Bounds from closed walks for the attractive Hubbard model on a chain with four-rings and six sites per cell at n = 1

Spin-½ electrons move on an infinite one-dimensional lattice with sites A, B, C, D, E and F in each cell. Each cell's bonds, with the far end's cell offset in brackets, are of three types:
  α: A–D, A–F, B–D, B–F, with t = 1
  β: C–D, E–F, with t = 1
  γ: B–A(1), with t = 0.5
Coordination numbers are 3 for A, B, D and F, and 1 for C and E.

  H = −Σ_bonds t T_ij + Σ_sites U d_i,

with T_ij = Σ_σ (c†_iσ c_jσ + h.c.), n_i = n_i↑ + n_i↓ and d_i = n_i↑ n_i↓. Here U = −4. There is n = 1 electron per site, and e is the ground-state energy per site. What do closed walks prove about e and ⟨d⟩?

Bounds are rounded outwards (lower ones down, upper ones up). Gaps come from the printed bounds, as does the percentage after “at least”, which is rounded down.

The Langer–Mattis bound. The lattice is bipartite, so averaging over particle–hole conjugation makes every ⟨n_iσ⟩ = ½. Then b_iσ = (2n_i,−σ − 1)c_iσ has {b, b†} = 1 and ⟨{c, b†}⟩ = 0, so c and b obey Pauli's principle as two orbitals would. Since d = (c†b + b†c)/4 + n_σ/2, H is quadratic in them apart from U/4 per site, and a level ε of the hopping matrix gives the block [[ε, −0.5], [−0.5, 0]] for each spin. Filling the negative levels gives
  e ≥ −1 − avg √(ε² + 1),
where avg is the mean over that matrix's spectrum. The Fermi sea in a staggered potential ±Δ, averaged over its sign, has ⟨d_i⟩ = ¼ + m_i², m_i being its staggered shift of ⟨n_i↑⟩. With |U|m² ≥ 2Δm − Δ²/|U|,
  e ≤ −1 + Δ²/4 − avg √(ε² + Δ²).

At wave number k the levels solve ε⁶ − 6.25ε⁴ + (2 cos k)ε³ + 5.5ε² − (2 cos k)ε − 0.25 = 0. Let w count the walks of j steps to each site, weighted by the product of their t. Then Σw², averaged over the start, is M_2j = avg ε^2j.
  From A (and likewise B), by j:
    1: 1 on D, F; 0.5 on B(−1). Σw² = 2.25.
    2: 2.25 on A; 2 on B; 1 on C, E; 0.5 on D(−1), F(−1). Σw² = 11.5625.
    3: 5.25 on D, F; 2.125 on B(−1); 1 on A(−1), A(1); 0.5 on C(−1), E(−1). Σw² = 62.140625.
    4: 11.5625 on A; 11 on B; 5.25 on C, E; 3.625 on D(−1), F(−1); 1 on D(1), F(1); 0.5 on B(−2). Σw² = 86617/256.
  From C (and likewise E), by j:
    1: 1 on D. Σw² = 1.
    2: 1 on A, B, C. Σw² = 3.
    3: 3 on D; 2 on F; 0.5 on B(−1), A(1). Σw² = 13.5.
    4: 5.25 on A, B; 3 on C; 2 on E; 0.5 on D(−1), F(−1), D(1), F(1). Σw² = 69.125.
    5: 13.5 on D; 12.5 on F; 3.625 on B(−1), A(1); 1 on A(−1), B(1); 0.5 on C(−1), E(−1), C(1), E(1). Σw² = 367.78125.
    6: 27.8125 on A, B; 13.5 on C; 12.5 on E; 5.125 on D(−1), F(−1), D(1), F(1); 0.5 on B(−2), A(2). Σw² ≈ 1991.1.
  From D (and likewise F), by j:
    1: 1 on A, B, C. Σw² = 3.
    2: 3 on D; 2 on F; 0.5 on B(−1), A(1). Σw² = 13.5.
    3: 5.25 on A, B; 3 on C; 2 on E; 0.5 on D(−1), F(−1), D(1), F(1). Σw² = 69.125.
    4: 13.5 on D; 12.5 on F; 3.625 on B(−1), A(1); 1 on A(−1), B(1); 0.5 on C(−1), E(−1), C(1), E(1). Σw² = 367.78125.
    5: 27.8125 on A, B; 13.5 on C; 12.5 on E; 5.125 on D(−1), F(−1), D(1), F(1); 0.5 on B(−2), A(2). Σw² ≈ 1991.1.
Carried on to j = 6, this gives M_2 = (2 × 2.25 + 2 × 1 + 2 × 3)/6 = 25/12, M_4 = (2 × 11.5625 + 2 × 3 + 2 × 13.5)/6 = 449/48, M_6 = 9265/192, M_8 = 66155/256, M_10 ≈ 1407.0 and M_12 ≈ 7750.2. Numbers marked ≈ are rounded from exact fractions, which the later steps use.

In x = ε², the square root has negative even derivatives and positive odd ones. So Gauss's quadrature overestimates its mean, and Radau's, with an extra node at x = 0, underestimates it.
  One Gauss node, at M_2: e ≥ −1 − √(25/12 + 1) ≥ −2.7560.
  One Radau node, at M_4/M_2 = 4.49 with weight M_2²/M_4 = 625/1347, and Δ = 1.6: −1 + 0.64 − (722/1347) × 1.6 − (625/1347)√(4.49 + 2.56) gives e ≤ −2.4495.
More nodes are zeros of the orthogonal polynomials P_(j+1) = εP_j − a_j P_(j−1), with a_j = 25/12, 361/150, 11259/9025, ≈0.93746, ≈1.8111, ≈2.5927. An equation with ≈ has rounded coefficients, and the nodes solve the exact one. Each sum is of weight × square root, and its bound is certified from unrounded values.
  Gauss, to M_6: 1444x² − 8285x + 3753 = 0 at 0.49584 and 5.24170; 0.66550 × 1.22305 + 0.33450 × 2.49834 ≈ 1.64963, so e ≥ −2.6497.
  Radau, to M_8, Δ = 1.6: 15012x² − 100205x + 102205 = 0 at 1.256472 and 5.418521; 0.331386 × 1.600000 + 0.369906 × 1.953579 + 0.298708 × 2.824628 ≈ 2.096597, so e ≤ −2.4565.
  Gauss, to M_10: x³ − 8.4861x² + 17.2x − 4.7072 ≈ 0 at 0.32328, 2.63325 and 5.52961; 0.57449 × 1.15034 + 0.15720 × 1.90611 + 0.26831 × 2.55531 ≈ 1.64611, so e ≥ −2.6462.
  Radau, to M_12, Δ = 1.6: x³ − 11.079x² + 34.506x − 22.359 ≈ 0 at 0.87376, 4.43416 and 5.77092; 0.26162 × 1.60000 + 0.40079 × 1.85304 + 0.16088 × 2.64465 + 0.17671 × 2.88633 ≈ 2.09679, so e ≤ −2.4567.
Walks of 16, 24 or 32 steps give −2.6453 ≤ e ≤ −2.4567, in <0.1 s. By Radau's rule the lower formula is at most −2.6452.

Anderson's bound instead spreads one cell of H − μN over equivalent terms of an operator h on the sites A0 B0 C0 D0 F0 A1, numbered from 1, and takes its lowest level over all particle numbers. Sites are named by position, so B1 is site B of cell 1. The best weights, at μ = −2, round to
  h = −1.34 T_14 − 0.22 T_15 − 1.86 T_24 − 0.58 T_25 − 2 T_34 − 0.5 T_26 − 1.4 d_1 − 6.5 d_2 − 0.1 d_6 − 8 d_3 − 8.35 d_4 + 0.35 d_5 + 0.7 n_1 + 3.25 n_2 + 0.05 n_6 + 4 n_3 + 4.18 n_4 − 0.18 n_5.
With 0, 1, 2, … electrons the lowest levels are about 0.00, −0.54, −2.99, −3.25, −3.47, −3.537, −3.537, −3.539, −3.47, −3.25, −3.00, −0.54, 0.00. The proved minimum gives e ≥ [−3.5387 − 2 × 6]/6 ≥ −2.5898. A separate certificate, not shown, has less rounded coefficients, and its own minimum over all particle numbers gives −2.5895.
Below, U varies, and the best bounds' gap is relative to U/2 minus the upper bound.
U | Langer–Mattis | cluster | upper bound | gap
−1 | −1.4789 | −1.5287 | −1.4256 | 5.8%
−2 | −1.8393 | −1.8459 | −1.7144 | 17%
−4 | −2.6453 | −2.5895 | −2.4567 | 29%
−8 | −4.4277 | −4.3402 | −4.2509 | 36%
−16 | −8.2446 | −8.1768 | −8.1289 | 37%
The cluster is better at U = −4, −8 and −16. At large |U| the two formulas tend to U/2 − (25/6)/|U| and U/2 − (25/12)/|U|.

At U = −4, a matrix-product state of bond dimension 100 improves the upper bound to −2.5358, so at least 41% of the gap between the two 32-step bounds lies on the upper side. Thus −2.5895 ≤ e ≤ −2.5358. The lower bound comes from the separate certificate for the cluster. Since e is concave in U with slope ⟨d⟩, the chord to U = −1 gives ⟨d⟩ ≥ (−1.4789 + 2.5358)/3 ≥ 0.352, and that to U = −8 gives ⟨d⟩ ≤ (−2.5358 + 4.3402)/4 ≤ 0.452. Uncertified, the lower formula's slope is 0.423, and the best trial state has 0.411.